Quantum bond vibrations in a C₁₃H₁₁⁻ skeleton with two six-membered rings

In a Su–Schrieffer–Heeger model without Coulomb terms, 14 π electrons in all, each of spin ½, move on 13 carbon atoms, bonded along 1–2–3–4–5–6–7–2, 3–8–9–10–11–12–13–8. The one-electron matrix h has −t on each of the 14 bonds, and each t is the coordinate of its own untruncated oscillator, with the potential (t − 1)²/κ and the quantum ω. In units of an unstrained bond's hopping, κ = 1 and ω = 0.05. Enclose the ground energy E, counted from the free oscillators' zero-point energy.

Bounds are rounded outwards (lower ones down, upper ones up), and both terms of a bond's energy are rounded so as to lower it. The tables' gaps come from the printed numbers.

At t = 1, det(x + h) = x(x − 1)(x + 1)(x¹⁰ − 13x⁸ + 60x⁶ − 121x⁴ + 106x² − 31). The occupied Hückel levels are −2.327, −1.934, −1.325, −1.231, −1.000, −0.759, 0, which before rounding give −17.151. A Lewis structure that doubles 2–7, 3–4, 5–6, 8–13, 9–10, 11–12, at t = 2, gives E ≤ −6·3 = −18.

At any geometry the electrons' energy is at least −tr|X| + μ, with X = h − μ, and tr|X| ≤ tr(A + XA⁻¹X)/2 for every matrix A > 0. That is quadratic in the t's, so H lies above a set of softened harmonic oscillators. For μ = 0 and a diagonal A, each atom adds −A/2. A bond gains −ct², with c the mean of 1/A on its two atoms, and its ground energy is −c/(1 − κc) + (ω/2)(√(1 − κc) − 1).
A = 2.5, as in McClelland's bound, gives E ≥ −13·1.25 − 14(0.6667 + 0.0057) = −25.6636. Better, take A = 1.8 on the one atom with one bond, 2.4 on the nine atoms with two bonds and 2.8 on the three atoms with three bonds:
one bond of type 1–3: c = 115/252, 1 − κc = 137/252, energy −0.8395 − 0.0066
seven bonds of type 2–2: c = 5/12, 1 − κc = 7/12, energy −0.7143 − 0.006
four bonds of type 2–3: c = 65/168, 1 − κc = 103/168, energy −0.6311 − 0.0055
two bonds of type 3–3: c = 5/14, 1 − κc = 9/14, energy −0.5556 − 0.005
So E ≥ −(1·1.8 + 9·2.4 + 3·2.8)/2 − 1·0.8461 − 7·0.7203 − 4·0.6366 − 2·0.5606 = −25.4558.

From above, relaxing the bonds to t = 1 + κp, with p the bond order, moves the levels to −3.65, −3.18, −2.11, −2.01, −1.68, −1.32, 0, at an elastic cost of 5.396. From the unrounded levels, that determinant gives E ≤ −22.524, and mixing in states with one phonon and one electron–hole pair gives E ≤ −22.554 (30 ms). The unrounded levels' HOMO–LUMO gap goes from 0.759 to 1.321. The tables give upper minus lower bound relative to the upper bound's gain over Hückel, here 5.403. The choice A = |X|, with μ at the Fermi level, makes the inequality exact at one geometry. At the relaxed one its diagonal is 1.53, 2.58, 2.35, 2.19, 2.14, 2.24, 2.09, 2.48, 2.16, 2.23, 2.19, 2.23, 2.16. The first two rows are worked above, and each later bound is a separate certificate with a full matrix A.
A | E ≥ | gap
a number | −25.6636 | 58%
by number of bonds | −25.4558 | 54%
|X| with every t ≈ 1.61 | −23.034 | 8.9%
|X| at the relaxed geometry | −22.663 | 2.0%
optimized (60 ms) | −22.660 | 2.0%

At the relaxed geometry the comparison potential touches the true one and is convex, so for classical nuclei that geometry is the global minimum (to 10⁻⁶ in energy). The optimized A leaves frequencies of 0.33, 0.45, 0.51, 0.53, 0.56, 0.60, 0.62, 0.65, 0.69, 0.71, 0.73, 0.74, 0.76, 0.78 times ω. Against the determinant it loses 0.136, 1.7% of that in the potential's minimum and 98.3% in zero-point energy, while the phonon admixture gains 0.030. Uncertified:
bonds | Hückel p | relaxed t | mean t in the lower bound
1–2 | 0.66 | 1.72 | 1.72
2–3 | 0.48 | 1.45 | 1.45
2–7 | 0.52 | 1.46 | 1.46
3–4 | 0.63 | 1.65 | 1.64
3–8 | 0.41 | 1.37 | 1.38
4–5 | 0.66 | 1.67 | 1.67
5–6 | 0.62 | 1.58 | 1.58
6–7 | 0.71 | 1.75 | 1.75
8–9, 8–13 | 0.60 | 1.61 | 1.60
9–10, 12–13 | 0.68 | 1.68 | 1.68
10–11, 11–12 | 0.66 | 1.65 | 1.65

one change | range of relaxed t | E ≥, relaxed A | E ≥, optimized A | E ≤ | gap
ω = 0.03 | as above | −22.608 | −22.606 | −22.542 | 1.2%
ω = 0.3 | as above | −23.358 | −23.287 | −22.685 | 11%
ω = 0.5 | as above | −23.914 | −23.750 | −22.772 | 17%
ω = 1 | as above | −25.303 | −24.818 | −22.948 | 32%
κ = 0.1 | 1.04 to 1.07 | −17.704 | −17.703 | −17.690 | 2.4%
κ = 0.2 | 1.08 to 1.14 | −18.255 | −18.255 | −18.230 | 2.3%
κ = 0.3 | 1.12 to 1.22 | −18.807 | −18.806 | −18.770 | 2.2%
κ = 1.2 | 1.44 to 1.92 | −23.768 | −23.763 | −23.637 | 1.9%
κ = 1.5 | 1.54 to 2.17 | unstable | −25.425 | −25.265 | 2.0%